The first gap of a non-separable two-dimensional optical lattice, without searching the zone

An atom in the infinite continuum has H = −(∂x² + ∂y²) + V, of period 2π in each coordinate, with

V = −0.8 C₁ − C₂ − 0.4 C₃ + 0.3 C₄ + 0.2 C₅
C₁ = cos x
C₂ = cos y
C₃ = cos 2x cos y
C₄ = cos x cos 2y
C₅ = cos x cos 3y

All quantities are dimensionless, and Eₙ(k) is the nth Bloch level. Bound Δ = min E₂(k) − max E₁(k).

Bounds are rounded outwards (lower ones down, upper ones up). Percentages and bounds on Δ come from the printed numbers.

First compare with separable potentials. For factors in [−1, 1], a product falls short of 1 by at most the sum of their shortfalls, and is at most the mean of their squares. Both bounds are exact at the origin:

−1 + cos 2x + cos y ≤ C₃ ≤ 1/2 + (1/4) cos 4x + (1/4) cos 2y
−1 + cos x + cos 2y ≤ C₄ ≤ 1/2 + (1/4) cos 2x + (1/4) cos 4y
−1 + cos x + cos 3y ≤ C₅ ≤ 1/2 + (1/4) cos 2x + (1/4) cos 6y
V ≥ V₋ = −0.7 − 0.3 cos x − 0.1 cos 4x − cos y + 0.2 cos 2y + 0.2 cos 3y
V ≤ V₊ = 0.65 − 0.8 cos x − 0.275 cos 2x − 1.4 cos y + 0.075 cos 4y + 0.05 cos 6y

Their bands are sums of one-dimensional bands, whose edges are periodic or antiperiodic levels. Leaving out the constants:

axis | V₋: band 1 starts above | V₋: band 2 starts above | V₊: band 1 ends below
x | −0.044 | 0.387 | −0.272
y | −0.350 | 0.521 | −0.624

So E₁ ≤ 0.65 − 0.272 − 0.624 = −0.246 and, exciting along x, E₂ ≥ −0.7 + 0.387 − 0.35 = −0.663. These bounds overlap, so they don't decide whether there is a gap.

Next put walls at x, y = ±π. Every Bloch state is allowed by free (Neumann) walls, and every state within hard (Dirichlet) walls obeys any Bloch condition. So at all k, E₂ is at least the second free level N₂, and E₁ at most the first hard level D₁. The box's states separate by parity. Term by term V ≥ −(0.8×1 + 1×1 + 0.4×1 + 0.3×1 + 0.2×1) = −2.7, and subdividing the cell proves V ≥ v = −1.94.

The factor cosⁿ(x/2) vanishes on the walls, and has ⟨−∂x²⟩ = n²/(8n − 4) and ⟨cos hx⟩ = n!²/[(n − h)!(n + h)!]. The product with n = 2 and 2 has kinetic energy 1/3 + 1/3, and ⟨C₁⟩ = 2/3, ⟨C₂⟩ = 2/3, ⟨C₃⟩ = 1/9, ⟨C₄⟩ = 1/9 and ⟨C₅⟩ = 0. So D₁ ≤ −0.544.

N₂ is the least of the second all-even free level and the other parities' lowest ones. To see how one is bounded, take the lowest that is odd only in x.

function | kinetic energy t | mean square
f₁ = sin(x/2) | 0.25 | 1/2
f₂ = sin(x/2) cos y | 1.25 | 1/4
f₃ = sin(3x/2) | 2.25 | 1/2
f₄ = sin(3x/2) cos y | 3.25 | 1/4
f₅ = sin(x/2) cos 2y | 4.25 | 1/4
f₆ = sin(5x/2) | 6.25 | 1/2
f₇ = sin(3x/2) cos 2y | 6.25 | 1/4
f₈ = sin(5x/2) cos y | 7.25 | 1/4
f₉ = sin(x/2) cos 3y | 9.25 | 1/4
f₁₀ = sin(5x/2) cos 2y | 10.25 | 1/4
f₁₁ = sin(3x/2) cos 3y | 11.25 | 1/4
f₁₂ = sin(x/2) cos 4y | 16.25 | 1/4
f₁₃ = sin(3x/2) cos 4y | 18.25 | 1/4

C₁f₁ = −(1/2) f₁ + (1/2) f₃
C₂f₁ = f₂
C₃f₁ = −(1/2) f₄ + (1/2) f₈
C₄f₁ = −(1/2) f₅ + (1/2) f₇
C₅f₁ = −(1/2) f₉ + (1/2) f₁₁
Vf₁ = 0.4 f₁ − f₂ − 0.4 f₃ + 0.2 f₄ − 0.15 f₅ + 0.15 f₇ − 0.2 f₈ − 0.1 f₉ + 0.1 f₁₁
C₁f₂ = −(1/2) f₂ + (1/2) f₄
C₂f₂ = (1/2) f₁ + (1/2) f₅
C₃f₂ = −(1/4) f₃ + (1/4) f₆ − (1/4) f₇ + (1/4) f₁₀
C₄f₂ = −(1/4) f₂ + (1/4) f₄ − (1/4) f₉ + (1/4) f₁₁
C₅f₂ = −(1/4) f₅ + (1/4) f₇ − (1/4) f₁₂ + (1/4) f₁₃
Vf₂ = −0.5 f₁ + 0.325 f₂ + 0.1 f₃ − 0.325 f₄ − 0.55 f₅ − 0.1 f₆ + 0.15 f₇ − 0.075 f₉ − 0.1 f₁₀ + 0.075 f₁₁ − 0.05 f₁₂ + 0.05 f₁₃

Orthogonal to f₁ and f₂, H ≥ t + v ≥ 2.25 − 1.94 = 0.31. So E = −0.05 is a lower bound if the Schur complement of H − E on f₁ and f₂ is nonnegative. Each other function lowers that by at most the product of its couplings over t + v − E, which leaves 1/2 × [[a, b], [b, c]], with
a = 0.7 − 0.16/0.36 − 0.02/1.36 − 0.01125/2.36 − 0.01125/4.36 − 0.02/5.36 − 0.005/7.36 − 0.005/9.36 ≥ 0.228
c = 0.8125 − 0.01/0.36 − 0.0528125/1.36 − 0.15125/2.36 − 0.02125/4.36 − 0.0028125/7.36 − 0.005/8.36 − 0.0028125/9.36 − 0.00125/14.36 − 0.00125/16.36 ≥ 0.675
|b| = |−0.5 + 0.04/0.36 + 0.0325/1.36 − 0.04125/2.36 − 0.01125/4.36 − 0.00375/7.36 − 0.00375/9.36| ≤ 0.386
As a > 0 and ac ≥ b², this level is at least −0.05. That is above the −0.663 from V₋.

In large bases of sines and cosines, Ritz's method and a Schur complement, with V ≥ −1.94 on the omitted functions, give:

walls | first function | its energy | lowest level | second level
free | 1 | 0 | [−0.657, −0.656] | [0.695, 0.696]
free | sin(y/2) | 0.75 | [0.273, 0.274] | –
free | sin(x/2) | 0.65 | [0.18599, 0.18600] | –
free | sin(x/2) sin(y/2) | 1.4 | [1.145, 1.146] | –
hard | cos(x/2) cos(y/2) | −0.4 | [−0.58089, −0.58088] | –

So N₂ ≥ 0.18599, from the sin(x/2) level, D₁ ≤ −0.58088, and Δ ≥ 0.76687. Conversely, E₂ ≤ 0.18600 at k = (1/2, 0) and E₁ ≥ −0.58089 at (1/2, 1/2), so Δ ≤ 0.76689. Reflected in the walls, a box's states are Bloch states, and here the walls lose nothing within the precision. Smaller bases, with at least one function for each level, fall short of that upper bound on Δ as follows.

kinetic energy up to | free functions | N₂ ≥ | D₁ ≤ | Δ ≥ | relative shortfall | time
1 | 6 | −1.02 | −0.39 | −0.63 | 182% | 10 ms
2.5 | 13 | 0.113 | −0.565 | 0.678 | 12% | 18 ms
5 | 22 | 0.183 | −0.571 | 0.754 | 1.7% | 11 ms
10 | 39 | 0.1857 | −0.5798 | 0.7655 | 0.18% | 17 ms
20 | 71 | 0.18599 | −0.58086 | 0.76685 | 0.0052% | 21 ms

Moving one pair of walls to 0 and 2π gives N₂ ≥ −0.613 and D₁ ≤ 0.219 for x; N₂ ≥ −0.625 and D₁ ≤ 0.312 for y. Each of these fails to separate the bands.